Beyond T2 with three-electron density matrices: 1,4-cyclohexadiene (C₆H₈), (8e, 8o)

The model geometry is D2h, with these bond lengths in Å: C1–C2, C4–C5 1.32; C1–C6, C2–C3, C3–C4, C5–C6 1.50; C1–H1, C2–H2, C4–H5, C5–H6 1.08; C3–H3, C3–H4, C6–H7, C6–H8 1.10. Angles: C4–C3–C2 113°, H3–C3–C2 110°, H2–C2–C3 116°. Dihedrals: C4–C3–C2–C1 0°, C6–C1–C2–C3 0°, H3–C3–C2–C1 about 123°, H2–C2–C3–C4 180°, H1–C1–C2–C3 180°. H is the Coulomb Hamiltonian of 8 electrons in the 8 natural orbitals of a ¹Ag CASSCF/6-31G solution, with 18 inner orbitals (5 ag, 1 b₂g, 3 b₃g, 5 b₁u, 3 b₂u, 1 b₃u) kept full. This finite model is defined by its integrals in double precision, and its lower bounds say nothing about the continuum.

Orbitals (D2h labels; main atomic weights):
1 (b₂u): σ(C1–C2, C4–C5); C1/C2/C4/C5 2p 72%, C1/C2/C4/C5 2s 26%
2 (ag): σ(C1–C2, C4–C5); C1/C2/C4/C5 2p 76%, C1/C2/C4/C5 2s 21%
3 (b₃u): π(C1–C2, C4–C5); C1/C2/C4/C5 2p 96%
4 (b₁g): π(C1–C2, C4–C5); C1/C2/C4/C5 2p 100%
5 (au): π*(C1–C2, C4–C5); C1/C2/C4/C5 2p 100%
6 (b₂g): π*(C1–C2, C4–C5); C1/C2/C4/C5 2p 94%
7 (b₃g): σ*(C1–C2, C4–C5); C1/C2/C4/C5 2s 51%, C1/C2/C4/C5 2p 48%
8 (b₁u): σ*(C1–C2, C4–C5); C1/C2/C4/C5 2p 53%, C1/C2/C4/C5 2s 45%

The determinant Φ with occupations |22220000⟩ lies at −231.7418 hartree. E is H's lowest singlet eigenvalue, in millihartree (mEh) from there, and −E will be called the correlation energy. How much of the gap that the two-electron conditions leave do the four three-electron conditions close, and which of them matter?

Energy bounds are rounded outwards (lower ones down, upper ones up). The gaps and percentages that follow come from the printed numbers.

⟨H⟩ is linear in the one- and two-electron density matrices (the moments), so its minimum under conditions that every state obeys is a lower bound, here certified in interval arithmetic. The minimizing moments are called the optimum. With annihilators a, occupations n = a†a and their total N, ⟨B†B⟩ ≥ 0 for any linear combination B of monomials aa (D), a†a† (Q) or a†a (G). For aaa (T1) or a†aa (T2), the three-electron terms cancel in ⟨B†B + BB†⟩ ≥ 0. The moments are spin-invariant, and obey the sum rules ⟨X(N − 8)⟩ = ⟨XS_z⟩ = 0 for X = 1 or a†a.

Full CI (252 ¹Ag functions) gives a state Ψ with the leading weights |22220000⟩ 0.914, |22111100⟩ 0.030, |22202000⟩ 0.0092, |22022000⟩ 0.0071, |22020200⟩ 0.0069, |22200200⟩ 0.0065. Ψ proves E ≤ −111.2144 and is numerically exact, so a lower bound's gap to that is its own slack. With two-electron moments alone:
conditions | E ≥ | gap | gap over −E | seconds
DQG | −114.53 | 3.3156 | 3.0% | 0.07
DQG+T1 | −112.397 | 1.1826 | 1.1% | 0.2
DQG+T1+T2 | −111.2514 | 0.0370 | 0.033% | 0.6

T1 and T2 each ask only that a sum of two squares be positive. With three-electron moments as further unknowns, each square can be held positive alone: ⟨B†B⟩ ≥ 0 for B of type aaa (D3) and a†a†a† (Q3), which add up to T1, and a†aa (E3) and a†a†a (F3), which add up to T2. The sum rules, now also with X = a†a†aa, tie the 56 electron triples to the 28 pairs. The unknowns grow from 184 to 2,256, and the new conditions are matrices of these sizes, by spatial symmetry.
operators | ag | b₁g | b₂g | b₃g | au | b₁u | b₂u | b₃u
D3, Q3, spin 1/2 | 21 | 21 | 21 | 21 | 21 | 21 | 21 | 21
D3, Q3, spin 3/2 | 7 | 7 | 7 | 7 | 7 | 7 | 7 | 7
E3, F3, spin 1/2 | 64 | 64 | 64 | 64 | 64 | 64 | 64 | 64
E3, F3, spin 3/2 | 28 | 28 | 28 | 28 | 28 | 28 | 28 | 28

Each line below adds some of them to DQG+T1+T2. An eigenvalue is the least value of a condition's mean square over B with coefficients of norm 1, and the last column has those below −10⁻⁵ of the conditions left out, at the optimum found. That optimum is uncertified. Its three-electron moments do not enter ⟨H⟩ and need not be unique, so one violated inequality can sometimes be mended at no cost, even where the whole condition cannot.
added | E ≥ | gap over −E | share of the DQG+T1+T2 gap closed | seconds | eigenvalues
D3 and Q3 | −111.2514 | 0.033% | 0% | 18 | E3 −0.0010, F3 −0.0011
E3 | −111.2163 | 0.0017% | 95% | 25 | Q3 −0.00014, F3 −0.00028
F3 | −111.2165 | 0.0019% | 94% | 22 | D3 −0.00010, Q3 −0.00001, E3 −0.00013
E3 and F3 | −111.2151 | 0.00063% | 98% | 19 | Q3 −0.00001
all four | −111.2151 | 0.00063% | 98% | 19 | –

With D3 and Q3, the optimum violates F3, for example on orbitals 1, 2 [σ(C1–C2, C4–C5)], 4 [π(C1–C2, C4–C5)] and 7, 8 [σ*(C1–C2, C4–C5)]. Take B₁ = a†₂↑a†₄↑a₇↓ and B₂ = a†₁↑a†₄↑a₈↓.
rounded mean of | Ψ | optimum
B₁†B₁ = (1−n₂↑)(1−n₄↑)n₇↓ = n₇↓ − n₂↑n₇↓ − n₄↑n₇↓ + n₂↑n₄↑n₇↓ | 0.000128 | 0.000091
B₂†B₂ = (1−n₁↑)(1−n₄↑)n₈↓ | 0.000124 | 0.000089
B₁†B₂ = −(1−n₄↑)a†₁↑a†₇↓a₈↓a₂↑ | 0.000105 | 0.000115
In the last column the cross term's size exceeds the Cauchy–Schwarz limit √(0.000091×0.000089) = 0.000090. For B = B₁ − B₂, ⟨B†B⟩ = 0.000091 + 0.000089 − 2×0.000115 = −0.000050, against 0.000042 in Ψ. T2 lets this pass, because the optimum's ⟨BB†⟩ is about 1.9, which makes up for it. Imposing this 2×2 block alone gains next to nothing.

The optima can be compared with Ψ. In this selection, n with no arrow counts both spins, and S is an orbital's spin.
rounded mean of | Ψ | all four | DQG+T1+T2 | DQG
n₁, n₂ | 1.984 | 1.984 | 1.984 | 1.983
n₃ | 1.930 | 1.930 | 1.930 | 1.926
n₄ | 1.925 | 1.925 | 1.925 | 1.919
n₅ | 0.075 | 0.075 | 0.076 | 0.082
n₆ | 0.069 | 0.069 | 0.069 | 0.073
n₇ | 0.017 | 0.017 | 0.017 | 0.018
n₈ | 0.016 | 0.016 | 0.016 | 0.017
a†₅↑a†₅↓a₄↓a₄↑ | −0.096 | −0.096 | −0.097 | −0.125
a†₅↑a†₅↓a₃↓a₃↑ | −0.085 | −0.085 | −0.084 | −0.061
a†₆↑a†₆↓a₃↓a₃↑ | −0.084 | −0.084 | −0.084 | −0.110
S₃·S₄ | −0.023 | −0.023 | −0.023 | −0.025
S₅·S₆ | −0.022 | −0.022 | −0.023 | −0.025

So −111.2151 ≤ E ≤ −111.2144. The three-electron conditions divide the gap by about 0.0370/0.0007 = 53, for 32 times the run time.